The 2pπ level of NLi⁹⁺ at R = 1.5 bohr

An electron in ℝ³ has H = −½Δ − 7/r_A − 3/r_B in atomic units, with A and B fixed 1.5 apart. In ξ = (r_A+r_B)/1.5 and η = (r_B−r_A)/1.5, 2pπ has axial angular momentum m = 1, no node in ξ and no node in η. We enclose the 2pπ eigenvalue E.

Bounds are rounded outwards (lower ones down, upper ones up). Gaps and percentages come from the printed numbers, unless stated otherwise.

At R = 0 the level is the 2p state of charge 10, at −25/2. At large R, 2pπ becomes A's n = 2 parabolic state with n₁ = 0, n₂ = 0, at −49/8. The multipole series −49/8 − 3/R + 18/(49R³) estimates −8.016, without proof.

With E = −(8/9)p², 2r_Ar_B(H−E) splits into
X = −∂(ξ²−1)∂ + 1/(ξ²−1) + p²(ξ²−1) − 15ξ on ξ > 1 and Y = −∂(1−η²)∂ + 1/(1−η²) + p²(1−η²) − 6η on |η| < 1.
Let α be X's lowest eigenvalue, and β Y's lowest. Both grow with p, and they cancel at the p of 2pπ. So any p and λ with α ≥ λ ≥ −β prove E ≥ −(8/9)p², and the reverse inequalities prove the reverse.

For a lower bound take p = 3.02 and λ = −6.05, and put ν = 15/2p = 375/151 and x = 6.04(ξ−1). Expand in Laguerre functions, f = √x e^(−x/2) Σ cₖLₖ⁽¹⁾(x), whose squared norms go as the binomials C(k+1,1). X is the diagonal 12.08(k+1) − ν(ν−1) − 15, plus D†D with D = x d/dx + x/2 − 224/151, minus 3.02/(x+12.08). D†D is a sum of squares that link neighbouring k. The last term is −1/4 plus more squares, since f²x/(x+12.08) is the minimum of (f−d)² + xd²/12.08 over a second series d with coefficients dₖ. Dropping the squares that reach k ≥ 2 can only lower X + 6.05. It leaves a diagonal tail ≥ 23.3 and this form, exact in the proof and rounded here:
−0.8040c₀² + 22.55c₁² + (0.9834c₀ + 2c₁)² + 0.25(c₀ − d₀)² + 0.5(c₁ − d₁)² + 0.04139(d₀ − d₁)².
Gaussian elimination, here and below on the exact form, gives the pivots 0.291 (d₀), 0.199 (c₀), 0.529 (d₁), 7.53 (c₁). Each negative one counts an eigenvalue under λ, and with no negative pivot, α ≥ −6.05.

On series Σ (2l+1)uₗPₗ⁽¹⁾(η) of associated Legendre functions, Y − 6.05 has the form Σ C(l+1,2)[(2l+1)(l²+l−12.05)uₗ² + 6(l+2)(uₗ−uₗ₊₁)² + 9.1204(l+2)(l+3)(uₗ−uₗ₊₂)²/(2l+3)]. Dropping the squares that reach l ≥ 7 leaves a tail ≥ 43.95 and this symmetric 6×6 band matrix:
l | diagonal | to l+1 | to l+2 | pivot
1 | 9.739 | −18 | −21.89 | 9.74
2 | 77.42 | −72 | −78.17 | 44.2
3 | 454.2 | −180 | −182.4 | 119
4 | 1682 | −360 | −348.2 | 332
5 | 4134 | −630 | – | 1173
6 | 9155 | – | – | 6552
With no negative pivot, β ≥ 6.05 and E ≥ −(8/9)(3.02)² ≥ −8.11.

For an upper bound keep every square, but set the coefficients with k ≥ 2 or l ≥ 7 to zero, which can only raise α and β. At p = 3, λ = −6.1 and ν = 5/2, X + 6.1 gives
−0.9c₀² + 22.2c₁² + (c₀ + 2c₁)² + 0.25(c₀ − d₀)² + 0.5(c₁ − d₁)² + 0.04167(d₀ − d₁)² + 0.125d₁²,
which is about −0.82 at (d₀, c₀, d₁, c₁) = (9, 11, 0, −1), so α < −6.1. Y − 6.1 gives Σ C(l+1,2)[(2l+1)(l²+l−12.1)uₗ² + 6(l+2)(uₗ−uₗ₊₁)² + 9(l+2)(l+3)(uₗ−uₗ₊₂)²/(2l+3)], which is about −26 at (u₁, u₂, u₃, u₄, u₅, u₆) = (23, 9, 3, 1, 0, 0). So β < 6.1 and E < −8.00.

Keeping N Laguerre and L Legendre terms, and tuning p, gives these bounds on E. The spreads are the distances between the two bounds on α, and on β, at the true p.
N | L | α spread | β spread | lower | upper | gap/(−E) | time
0 | 0 | – | – | −22.3 | none | – | 5 ms
2 | 2 | 2×10⁻⁶ | 8 | −17.1 | −7.3 | 122% | 9 ms
2 | 4 | 2×10⁻⁶ | 0.9 | −8.67 | −8.03 | 7.9% | 7 ms
2 | 6 | 2×10⁻⁶ | 0.007 | −8.0664 | −8.0620 | 0.055% | 8 ms
2 | 8 | 2×10⁻⁶ | 2×10⁻⁵ | −8.062212 | −8.062200 | 0.00015% | 7 ms
2 | 10 | 2×10⁻⁶ | 2×10⁻⁸ | −8.06220149 | −8.06220054 | 1.2×10⁻⁵% | 7 ms
3 | 10 | 3×10⁻⁸ | 2×10⁻⁸ | −8.062200730 | −8.062200703 | 3.3×10⁻⁷% | 8 ms
The first row, with no squares, solves 4p + 7.5/p − 56.25/p² = 19.25. With long cuts but one whole group of squares omitted, the bound is −14.6 without p²(1−η²) (81% too low), −9.92 without 6(1−η) (23% too low), −8.50 without D†D (5.4% too low) and −8.085 without the differences of the dₖ (0.28% too low). The estimate −8.016 was 0.57% too high.

Uncertified, the eigenfunctions of X and Y for 2pπ have ⟨ξ⟩ = 1.384, ⟨ξ²⟩ = 1.987, ⟨η⟩ = 0.625 and ⟨η²⟩ = 0.463. So ⟨1/r_A⟩ = (4/3)(1.384 + 0.625)/(1.987 − 0.463) = 1.76, ⟨1/r_B⟩ = (4/3)(1.384 − 0.625)/(1.987 − 0.463) = 0.664. Their unrounded values give ⟨−½Δ⟩ = 6.23 and, by the virial theorem, dE/dR = 1.2.

Stretching NLi⁹⁺ in 2pπ, cuts that reach a gap of 0.01% before rounding give:
R | p | N | L | E
0.8 | 1.7 | 2 | 6 | [−9.4492, −9.4483]
1.5 | 3.0 | 2 | 7 | [−8.0625, −8.0621]
2.5 | 4.8 | 2 | 9 | [−7.3086, −7.3084]
4 | 7.4 | 2 | 11 | [−6.8706, −6.8703]
6 | 11 | 2 | 13 | [−6.6238, −6.6234]
12 | 21 | 2 | 18 | [−6.3751, −6.3747]